Choosing N-representability conditions beyond P, Q and G: 8 electrons in 6 orbitals of methylglyoxal with its C4–H9 bond stretched to 2.60 Å

Methylglyoxal (C₃H₄O₂, SMILES CC(=O)C=O, with its heavy atoms numbered from the left), with its C4–H9 bond stretched from 1.11 to 2.60 Å. Bond lengths in Å: C4–O5 1.20. We keep 8 electrons in 6 atom-centred combinations of RHF/6-31G orbitals, and freeze the other 30. They are 1 = p(C4), 2 = p(O5), 3 = p′(O5), 4 = p(O3), 5 = sp(C4→H9), 6 = s(H9).

H = Σ h_pq E_pq + ½ Σ (pq|rs)(E_pq E_rs − δ_qr E_ps), where E_pq = a_p†a_q + b_p†b_q, and a and b annihilate up and down electrons. Our bounds are for this finite model, defined by these rounded integrals, with h_pq = h_qp, (pq|rs) = (qp|rs) = (rs|pq) and all others zero. Repulsion integrals under 2 were replaced by their mean field. All energies are in millihartree.
h11 = −2677, h22 = −3239, h33 = −3241, h44 = −2381, h55 = −2703, h66 = −1716, h12 = −134, h13 = 2, h14 = 5, h15 = 3, h16 = −1, h24 = −2, h25 = 1, h34 = −10, h35 = 143, h36 = 2, h45 = −16, h46 = −11, h56 = −5
(11|11) = 642, (11|22) = 369, (11|33) = 362, (11|44) = 228, (11|55) = 556, (11|66) = 210, (22|22) = 821, (22|33) = 728, (22|44) = 156, (22|55) = 340, (22|66) = 161, (33|33) = 798, (33|44) = 157, (33|55) = 346, (33|66) = 165, (44|44) = 759, (44|55) = 223, (44|66) = 162, (55|55) = 635, (55|66) = 248, (66|66) = 589
(12|12) = 5, (14|14) = 2, (15|15) = 44, (23|23) = 41, (35|35) = 4, (56|56) = 6
(11|12) = −6, (11|34) = 3, (11|35) = −4, (11|36) = 3, (11|45) = −4, (11|46) = 4, (11|56) = −20, (22|12) = −16, (22|34) = −5, (22|35) = −4, (22|36) = −9, (22|45) = −4, (22|46) = 2, (22|56) = −14, (33|12) = −14, (33|34) = −5, (33|35) = −4, (33|36) = −11, (33|45) = −4, (33|46) = 2, (33|56) = −14, (44|12) = −3, (44|34) = −2, (44|35) = 4, (44|36) = 3, (44|45) = 8, (44|46) = 6, (44|56) = 3, (55|12) = −8, (55|34) = 3, (55|36) = 3, (55|45) = −3, (55|46) = 3, (55|56) = −18, (66|12) = −2, (66|35) = 6, (66|36) = −12, (66|46) = −4, (66|56) = −12
(12|35) = −2, (14|15) = 2, (15|23) = −3, (15|25) = −2

How cheaply can we bound the energy E of the lowest singlet to within 0.4? The variational 2-RDM (two-electron reduced density matrix) lower bound, or bootstrap, is a semidefinite program. Its unknowns are the one- and two-body moments (expectation values), and it minimizes ⟨H⟩ under conditions that the true state meets. The moments that it finds, the minimizer, need not be those of any state. They can be taken real, and averaged over spin rotations. We start with the sum rules ⟨N⟩ = 8, ⟨E_pq N⟩ = 8⟨E_pq⟩ and ⟨S²⟩ = 0, and with ⟨O†O⟩ ≥ 0 for every O that removes two electrons (the P condition), adds two (Q) or moves one (G). At each step we try further conditions, going on to larger ones, up to a limit, if none gains much. We shortlist them by their results, and from that list keep the cheapest that meets the target, or else the cheapest that gains at least two thirds as much as the best.

For orbital 1, say, α1 = a1†a1, β1 = b1†b1, α1′ = 1 − α1, n1 = E11, m1 = 2 − n1, q1 = n1 − 1, S1 is its spin, and s1 projects on single occupation. A configuration lists the number of electrons in each orbital. The upper bound comes from a trial state, here the lowest singlet eigenvector, at −13220.544. Its main configurations, with their weights rounded down, are 112211 42.1%, 022211 18.9%, 021221 12.3%, 111221 7.3%, 202211 4.1%, 112202 3.9%. Numbers are computed in floating point unless they are called proved. Proved bounds are rounded outwards. Unproved energies and gains can be off by 1 in their last digit, as we round them so that they add up. Working uses the printed numbers, an expectation value given without working uses the unrounded moments, and a 0 may be a small number rounded.

Step 1. P, Q and G give −13224.578, which leaves a gap of 4.034. We show a few of the moments, rounded, in units of 10⁻⁴. We mostly pick ones that differ a lot from the trial state's, or that a test below depends on.
moment | meaning | trial state | minimizer
q1 | excess electrons in p(C4) | −3137 | −3061
s1 | p(C4) singly occupied | 5801 | 5878
S1·S2 | spin correlation of p(C4) and p(O5) | −4318 | −4351
S1·S5 | spin correlation of p(C4) and sp(C4→H9) | 304 | 557
S1·S6 | spin correlation of p(C4) and s(H9) | −317 | −585
S2·S5 | spin correlation of p(O5) and sp(C4→H9) | −335 | −592
E51² | a pair from p(C4) to sp(C4→H9) | −203 | −327
Against the trial state, the minimizer changes the terms of H that move no electrons by −6.73. Among the others, it saves most on moving a pair from p(C4) to sp(C4→H9) (−0.55), then an electron from p′(O5) to sp(C4→H9) (−0.35), then an electron from p′(O5) to s(H9) (−0.23).

Erdahl's T1 condition is ⟨O†O + OO†⟩ ≥ 0 for any sum O of products of three annihilators. The three-body terms cancel. T2 is like T1, but for products of a creator followed by two annihilators. The negative eigenvalues of the whole T1 matrix, over spin orbitals, add up to −1119 in those units, with most weight on products of the orbitals 156 (9%), 125 (9%), 112 (8%) and 256 (8%). Those of T2 add up to −6451, led by 5†12 (4%), 2†56 (4%), 1†56 (4%) and 5†26 (4%).

To find the numbered tests, we scan thousands of simple inequalities at the minimizer, and pick a few that it breaks, favouring short ones with a large estimated gain.

(1) This tests the spins and occupations of p(C4), p(O5) and sp(C4→H9) with the T2 operators u = b2†a1a2 and v = b5†a1a5, writing (u,v) for ⟨u†v + vu†⟩.
(u,u) = ⟨α1α2β2′ + α1′α2′β2⟩ = ⟨½ s2 + ⅔ S1·S2⟩ = ½(5847) + ⅔(−4351) ≈ 22.8
(v,v) = ⟨α1α5β5′ + α1′α5′β5⟩ = ⟨½ s5 + ⅔ S1·S5⟩ = ½(7035) + ⅔(557) ≈ 3889
(u,v) = ⟨−a2†b5†b2a5⟩ = ⟨⅔ S2·S5⟩ = ⅔(−592) ≈ −395
For O = 10u + v, (O,O) = 100(22.8) + 3889 + 20(−395) = −1731, which is impossible. The trial state gives 1369.

(2) X = q1 + q2, the electrons in p(C4) and p(O5) less 2, takes integer values, so X² ≥ X.
⟨X⟩ = ⟨q1 + q2⟩ = −3061 + 3139 = 78
⟨X²⟩ = ⟨2 − s1 − s2 + 2 q1q2⟩ = 20000 − 5878 − 5847 + 2(−4119) = 37
⟨½X(X − 1)⟩ = ½(37) − ½(78) = −20.5, which is impossible. The trial state gives 8.5.

Braces limit O to some orbitals. Three sets in braces give the orbitals for each of O's three factors. Doublet or quartet limits O to that spin. We can ask that a few orbitals have a positive reduced density matrix, with only the electron numbers and spins that the other orbitals can complete. Its higher moments are new unknowns, shared with any other condition on those orbitals. The Brillouin conditions are ⟨[H, E_pq]⟩ = 0, which holds in any eigenstate.
A condition's cost is its number of Lagrange multipliers: one for an equation or inequality, and r(r + 1)/2 for each spin block with r rows, which makes 2034 for P, Q and G. Its least eigenvalue is that of its matrix at the current minimizer, in the moments' units, with a row for each distinct product of operators. Its gain is the rise in the bound when we add it and solve again. A density matrix has a row for each allowed state. Higher moments are chosen to make the least eigenvalue as large as possible, even where kept conditions share them.
To search for good orbitals for a type of condition, we estimate the gains of many choices, solve with up to three of the most promising, and list the best. Other candidates may just take the orbitals of a numbered test. In all we solve with 17 conditions, and list 10.
condition | cost | least eigenvalue | gain
(1) with any coefficients | 3 | −17 | 0.217
Brillouin conditions | 15 | – | 0.000
(2) for every choice of orbitals | 15 | – | 0.086
T1 on {1,2,5} | 37 | −34 | 0.448
quartet T2 on {1,2,5} | 45 | −36 | 0.350
T2 on {3,5,6}†{1,2}{1,2} | 84 | −72 | 0.828
density matrix of {1,2,5} | 91 | −8.6 | 1.371
doublet T1 on {1}{1,2,5}{1,3,5,6} | 120 | −66 | 0.791
quartet T2 on {2,3,5}†{1,2}{2,3,5} | 120 | −30 | 0.818
density matrices of all pairs | 225 | −3.5 | 0.118
Nothing comes from the Brillouin conditions, since P, Q and G are the same in any orbitals, so that no rotation of the minimizer can lower its energy. We keep the density matrix of {1,2,5}, and the gap falls to 2.663.

Step 2.
moment | meaning | trial state | minimizer
S2·S3 | spin correlation of p(O5) and p′(O5) | 17 | 55
S3·S5 | spin correlation of p′(O5) and sp(C4→H9) | −319 | −403
E53 | an electron from p′(O5) to sp(C4→H9) | −4190 | −4243
E65m5 | an electron from sp(C4→H9) to s(H9), times holes in sp(C4→H9) | 2738 | 2624
E65q1 | an electron from sp(C4→H9) to s(H9), times excess electrons in p(C4) | −1628 | −1671

The negative eigenvalues of T1 add up to −587, led by 566 (10%), 366 (9%), 125 (6%) and 155 (6%). Those of T2 add up to −3533, led by 6†15 (3%), 5†12 (3%), 3†56 (3%) and 5†56 (3%).

(3) This tests the amplitude for moving an electron from sp(C4→H9) to s(H9) with the T1 operators u = a5a6b6, v = a5b5a6 and w = a3a6b6.
(u,u) = ⟨α5α6β6 + α5′α6′β6′⟩ = ⟨½ − ½ s6 + ½ q5q6⟩ = 265
(v,v) = ⟨α5β5α6 + α5′β5′α6′⟩ = ⟨½ − ½ s5 + ½ q5q6⟩ = 1043
(w,w) = ⟨α3α6β6 + α3′α6′β6′⟩ = ⟨½ + ½ q6 − ½ s6 − ½ m3q6⟩ = 811
(u,v) = ⟨b6†b5 − b6†b5α5 − b6†b5α6⟩ = ⟨−½ E65n6 + ½ E65m5⟩ = −539
(u,w) = ⟨−a5†a3 + a5†a3α6 + a5†a3β6⟩ = ⟨½ E53q6⟩ = −408
(v,w) = ⟨−a5†b5†b6a3⟩ = ⟨−½ E53E56⟩ = 683
For O = 11u + 4v + 2w, (O,O) = 121(265) + 16(1043) + 4(811) + 88(−539) + 44(−408) + 16(683) = −2459, which is impossible. The trial state gives 1787.

(4) This tests the amplitude for moving an electron from sp(C4→H9) to s(H9) with the T2 operators u = b6†a1a2 and v = b5†a1a2.
(u,u) = ⟨α1α2β6′ + α1′α2′β6⟩ = ⟨¼ + ¼ q1q2 − ¼ q1q6 − ¼ q2q6 + ⅓ S1·S2 + ⅓ S1·S6 + ⅓ S2·S6⟩ = 2
(v,v) = ⟨α1α2β5′ + α1′α2′β5⟩ = ⟨¼ + ¼ q1q2 − ¼ q1q5 − ¼ q2q5 + ⅓ S1·S2 + ⅓ S1·S5 + ⅓ S2·S5⟩ = 17
(u,v) = ⟨b6†b5 − b6†b5α1 − b6†b5α2⟩ = ⟨−⅙ E65 − ⅓ E65q1 − ⅓ E65q2 − ⅙ E15E61 − ⅙ E25E62⟩ = 30
For O = 3u − 2v, (O,O) = 9(2) + 4(17) − 12(30) = −274, which is impossible. The trial state gives 81. Mixing in 274/355 ≈ 77% of the trial state would repair it, so alone it can close at most that much of the gap.

We solve with 26 conditions, and list 12.
condition | cost | least eigenvalue | gain
(4) alone | 1 | – | 0.164
(4) with any coefficients | 3 | −21 | 0.171
T1 on {6}{3,5}{5,6} | 16 | −26 | 0.246
doublet T1 on {6}{3,6}{3,4,5} | 36 | −21 | 0.324
T1 on {3,5,6} | 37 | −27 | 0.306
quartet T2 on {3,5,6} | 45 | −24 | 0.176
(3) for every choice of orbitals | 120 | – | 0.120
quartet T2 on {1,2,3,5,6}†{1,6}{2,6} | 120 | −26 | 0.202
T2 on {3,5,6}†{6}{3,5,6} | 141 | −23 | 0.237
quartet T2 on {3,5,6}†{1,5,6}{2,5,6} | 171 | −39 | 0.485
T1 on {3,4,5,6} | 220 | −30 | 0.421
T1 on {6}{2,3,6}{1,3,4,5,6} | 238 | −22 | 0.384
We keep doublet T1 on {6}{3,6}{3,4,5}, and the gap falls to 2.339.

Step 3.
moment | meaning | trial state | minimizer
S1·S3 | spin correlation of p(C4) and p′(O5) | −19 | −41
S2·S3 | spin correlation of p(O5) and p′(O5) | 17 | 50
S3·S5 | spin correlation of p′(O5) and sp(C4→H9) | −319 | −374
E53 | an electron from p′(O5) to sp(C4→H9) | −4190 | −4243
E51² | a pair from p(C4) to sp(C4→H9) | −203 | −278

The negative eigenvalues of T1 add up to −455, led by 266 (9%), 566 (8%), 112 (7%) and 113 (7%). Those of T2 add up to −2988, led by 3†26 (3%), 5†12 (3%), 6†15 (3%) and 5†26 (3%).

T2′ extends T2 by letting each of its two squares add its own single annihilators, on any of the same orbitals, to O.
We solve with 22 conditions, and list 10.
condition | cost | least eigenvalue | gain
quartet T2 on {3,5,6}†{1,5,6}{2,5,6} | 171 | −32 | 0.295
T2 on {3,5,6}†{6}{3,4,5} | 216 | −14 | 0.074
T1 on {3,4,5,6} | 220 | −20 | 0.097
quartet T2 on {2,3,5,6}†{1,5,6}{2,5,6} | 300 | −35 | 0.404
quartet T2 on {1,2,3,5} | 300 | −14 | 0.181
doublet T1 on {1,2}{1,3,6}{1,3,5,6} | 351 | −35 | 0.289
density matrix of {1,2,3,5} | 507 | −2.6 | 1.843
T2′ on {3,5,6}†{1,2}{5,6} | 673 | −33 | 0.308
T1 on {1,2,3,5,6} | 875 | −41 | 0.863
T2 on {1,2,3,5,6}†{5,6}{3,5,6} | 940 | −27 | 0.326
We keep the density matrix of {1,2,3,5}, and the gap falls to 0.496.

Step 4.
moment | meaning | trial state | minimizer
S1·S3 | spin correlation of p(C4) and p′(O5) | −19 | −24
S2·S3 | spin correlation of p(O5) and p′(O5) | 17 | 21
S3·S5 | spin correlation of p′(O5) and sp(C4→H9) | −319 | −327
E65 | an electron from sp(C4→H9) to s(H9) | 5917 | 5926
E51² | a pair from p(C4) to sp(C4→H9) | −203 | −245
Against the trial state, the minimizer changes the terms of H that move no electrons by −0.21. Among the others, it saves most on moving an electron from sp(C4→H9) to s(H9) (−0.27), then a pair from p(C4) to sp(C4→H9) (−0.18), then an electron from p′(O5) to s(H9) (−0.13).

The negative eigenvalues of T1 add up to −180, led by 126 (11%), 566 (9%), 125 (9%) and 256 (9%). Those of T2 add up to −1104, led by 6†56 (5%), 5†16 (5%), 5†56 (4%) and 5†66 (4%).

We solve with 13 conditions, and list 5.
condition | cost | least eigenvalue | gain
T2 on {1,2}†{3,5,6}{3,5,6} | 192 | −23 | 0.009
doublet T1 on {1,2}{5,6}{1,2,3,6} | 253 | −14 | 0.013
quartet T2 on {1,2,5,6} | 300 | −18 | 0.039
quartet T2 on {1,3,5,6}†{1,3,5,6}{2,3,5,6} | 820 | −17 | 0.103
T1 on {1,2,3,5,6} | 875 | −19 | 0.123
We keep quartet T2 on {1,3,5,6}†{1,3,5,6}{2,3,5,6}, and the gap falls to 0.393.

These four additions cost 1454, and meet the target. Leaving out each addition in turn would lose 0.000, 0.070, 1.173 and 0.103. So the density matrix of {1,2,5}, the costliest that the target can spare, could now be dropped, which would save 91 and leave a gap of 0.393. For comparison, P, Q and G would leave 1.579 with all of T1 at a cost of 2695, or 0.134 with all of T2′ at a cost of 30201.

For the conditions that we kept, the Lagrange multipliers write H as a constant plus terms with nonnegative expectation values (a sum-of-squares certificate, too long to print). Rounding them and the trial state, checking in exact arithmetic and rounding the result outwards proves −13220.937 ≤ E ≤ −13220.543.
Evaluating the certificate in the trial state shows where the remaining gap is, rounded so as to add up: 0.010 in P, 0.052 in Q, 0.206 in G, 0.004 in the density matrix of {1,2,5}, 0.038 in doublet T1 on {6}{3,6}{3,4,5}, 0.030 in the density matrix of {1,2,3,5} and 0.053 in quartet T2 on {1,3,5,6}†{1,3,5,6}{2,3,5,6}.